Gap of a valence-bond solid of spins 5/2, 3/2 and 3

An infinite chain repeats the sites A, B, C, of spins 5/2, 3/2, 3. H = Σhᵢ has P(4) on AB, 2P(7/2) + 2P(9/2) on BC and 3P(5/2) + 3P(7/2) + 3P(9/2) + 3P(11/2) on CA, where P(J) projects two neighbours on total spin J. Bound the bulk gap Δ.

All bounds are rounded outwards (lower ones down, upper ones up). The percentage width comes from the printed bounds, as does the percentage after “at least”, which is rounded down.

The ground state Ω has n = 1, 2, 4 spin-½ singlets on AB, BC, CA, which caps J at 3, 5/2, 3/2, and is unique by the AKLT argument. With x = Sᵢ·Sᵢ₊₁:
AB: J = 1, 2, 3, 4 has x = −21/4, −13/4, −1/4, 15/4, so h = (4x + 21)(4x + 13)(4x + 1)/16128
BC: J = 3/2, 5/2, 7/2, 9/2 has x = −6, −7/2, 0, 9/2, so h = −(x + 6)(2x + 7)(x − 6)/126
CA: J = 1/2, 3/2, 5/2, 7/2, 9/2, 11/2 has x = −10, −17/2, −6, −5/2, 2, 15/2, so h = −(x + 10)(2x + 17)(2x³ − 17x² + 21x − 90)/8400

Upper bounds. The single mode ΣuᵢSᵢᶻΩ is orthogonal to Ω. Sᵢᶻ raises a bond's total spin J by at most 1, so the bond costs K|uᵢ − uᵢ₊₁|², with K the product of the top J's probability, the mean squared matrix element and the first penalty. Correlations are ⟨SᵢᶻSⱼᶻ⟩ = (Sᵢ+1)(Sⱼ+1)/3 times −n/(n+2) for each bond between.
bond | J: probability | squared element | K | −n/(n+2)
AB | 1: 3/10, 2: 7/18, 3: 14/45 | 3 → 4: 45/112 | 1/8 | −1/3
BC | 3/2: 3/5, 5/2: 2/5 | 5/2 → 7/2: 5/7 | 4/7 | −1/2
CA | 1/2: 5/9, 3/2: 4/9 | 3/2 → 5/2: 9/5 | 12/5 | −2/3
For uᵢ = (−1)ⁱ a cell has energy 867/70 and squared norm 355/12, so Δ ≤ 0.419. Multiplying uᵢ by 3, 4, −2 on A, B, C changes these to 3027/280 and 2005/48, so Δ ≤ 0.259. Optimizing a plane wave that alters Ω's matrix-product tensors on 1, 2, 3 sites (21, 93, 610 parameters, 2 s) gives Δ ≤ 0.258, 0.215, 0.208 at a phase per cell of π. On 2 sites, waves with Sᶻ = 0, 1, 2 give 0.215, 0.215, 0.596.

On three sites the penalized spins of the two bonds overlap by 6j symbols. The lowest sectors of h₁ + h₂ with several states in which both bonds can be penalized:
sites | total spin | bond spins | overlaps | least nonzero level
ABC | 2 | 4 × 7/2,9/2 | [[5√3/42,√6/84]] | (E − 2)(196E² − 588E + 375) = 0, E = (21 − √66)/14
ABC | 3 | 4 × 7/2,9/2 | [[√66/21,√15/42]] | (E − 2)(98E² − 294E + 165) = 0, E = (21 − √111)/14
ABC | 4 | 4 × 7/2,9/2 | [[5√6/21,5√3/42]] | (E − 2)(98E² − 294E + 121) = 0, E = (21 − √199)/14
ABC | 5 | 4 × 7/2,9/2 | [[5√39/42,5√42/84]] | 3/14
BCA | 1 | 7/2 × 5/2 | [[√7/7]] | 7E² − 35E + 36 = 0, E = (35 − √217)/14
BCA | 2 | 7/2,9/2 × 5/2,7/2 | [[19√15/105,4√3/21], [√30/21,√6/42]] | 245E⁴ − 2450E³ + 8078E² − 9765E + 2916 = 0, E = 0.4360
BCA | 3 | 7/2,9/2 × 5/2,7/2,9/2 | [[√6/6,2/3,√110/42], [√165/21,√110/42,1/21]] | (E − 3)(E − 5)(49E² − 245E + 261) = 0, E = (35 − √181)/14
BCA | 4 | 7/2,9/2 × 5/2,7/2,9/2,11/2 | [[−5√22/42,2√33/21,13√462/462,4√77/231], [5√11/21,√66/14,√231/77,1/√1386]] | 3
BCA | 5 | 7/2,9/2 × 7/2,9/2,11/2 | [[−4√7/21,19√77/231,√(52/231)], [√26/6,√286/33,1/√66]] | 3
CAB | 1 | 5/2 × 4 | [[√7/14]] | 28E² − 112E + 81 = 0, E = (28 − √217)/14
CAB | 2 | 5/2,7/2 × 4 | [[3√5/14], [1/7]] | (E − 3)(4E² − 16E + 9) = 0, E = (4 − √7)/2
CAB | 3 | 5/2,7/2,9/2 × 4 | [[3√11/14], [√66/21], [√15/42]] | (E − 3)²(98E² − 392E + 99) = 0, E = (28 − √586)/14
CAB | 4 | 5/2,7/2,9/2,11/2 × 4 | [[5√33/42], [√22/7], [5√77/154], [1/√462]] | 3
CAB | 5 | 7/2,9/2,11/2 × 4 | [[√273/21], [5√3003/462], [3√77/154]] | 3
CAB | 6 | 9/2,11/2 × 4 | [[√385/22], [3√11/22]] | 3
Over all sectors, listed or not, the nonzero levels are at least 3/14 on ABC; 0.4359 on BCA; 0.2708 on CAB. As H² ≥ Σ(hᵢ + hᵢ₊₁)² − Σhᵢ², and h² is at most its largest weight times h, H² ≥ γH holds with γ, set by CA, equal to 0.4359 + 0.2708 − 3, which is not positive.

Lower bounds. Let εₘ be the least nonzero level of m consecutive terms with open ends. Terms more than 1 apart commute, so their products are ≥ 0, and ‖h‖ ≤ 3. Squaring the block and adding its translates, as Knabe did, then gives Δ ≥ (mεₘ − 3)/(m − 1), which no length below makes positive. More flexibly, a semidefinite program makes Σᵢⱼhᵢhⱼ/(m − |i − j|) − γΣhᵢ/m + Y⊗1 − 1⊗Y ≥ 0 on the block, where Y acts on the excited states of m − 1 terms, within each total spin. Over all translates Y cancels and only distant products are missing, so H² ≥ γH and Δ ≥ γ.
m | largest matrix | εₘ ≥ | its total spin and sites | unknowns in Y | γ | seconds
2 | 4 | 3/14 | 5, ABC | 7 | fails (≈ −1.1) | 0.05
3 | 21 | 0.2167 | 2, CABC | 113 | fails (≈ −0.0030) | 0.2
4 | 104 | 0.2403 | 4, ABCAB | 2411 | 0.182 | 8
5 | 390 | 0.2411 | 3, ABCABC | – | not run | 2

What mattered at m = 4. Each version of that inequality is limited by a worst block state (uncertified), whose products at distance 0, 1, … add up to about the best γ, in units of its energy. With Y = 0 it has 18, 33, 26, 23% of its energy on successive terms, whereas Y forces equal shares, on average over where the block starts.
version | % of its energy in the leading parts of h | products by distance | γ
Y = 0 | AB(4): 41, BC(7/2): 31, CA(5/2): 22, CA(7/2): 3, the rest: 3 | 1.849, −2.322, 0.305, 0.006 | none
no products beyond distance 1 | AB(4): 36, BC(7/2): 32, CA(5/2): 24, CA(7/2): 4, the rest: 4 | 1.918, −2.151 | none
full | AB(4): 49, BC(7/2): 28, CA(5/2): 19, CA(7/2): 2, the rest: 2 | 1.720, −1.740, 0.195, 0.007 | 0.182

So 0.182 ≤ Δ ≤ 0.208, a width of 13% of the upper bound. The bound from the best explicit u above is too high by at least 24%.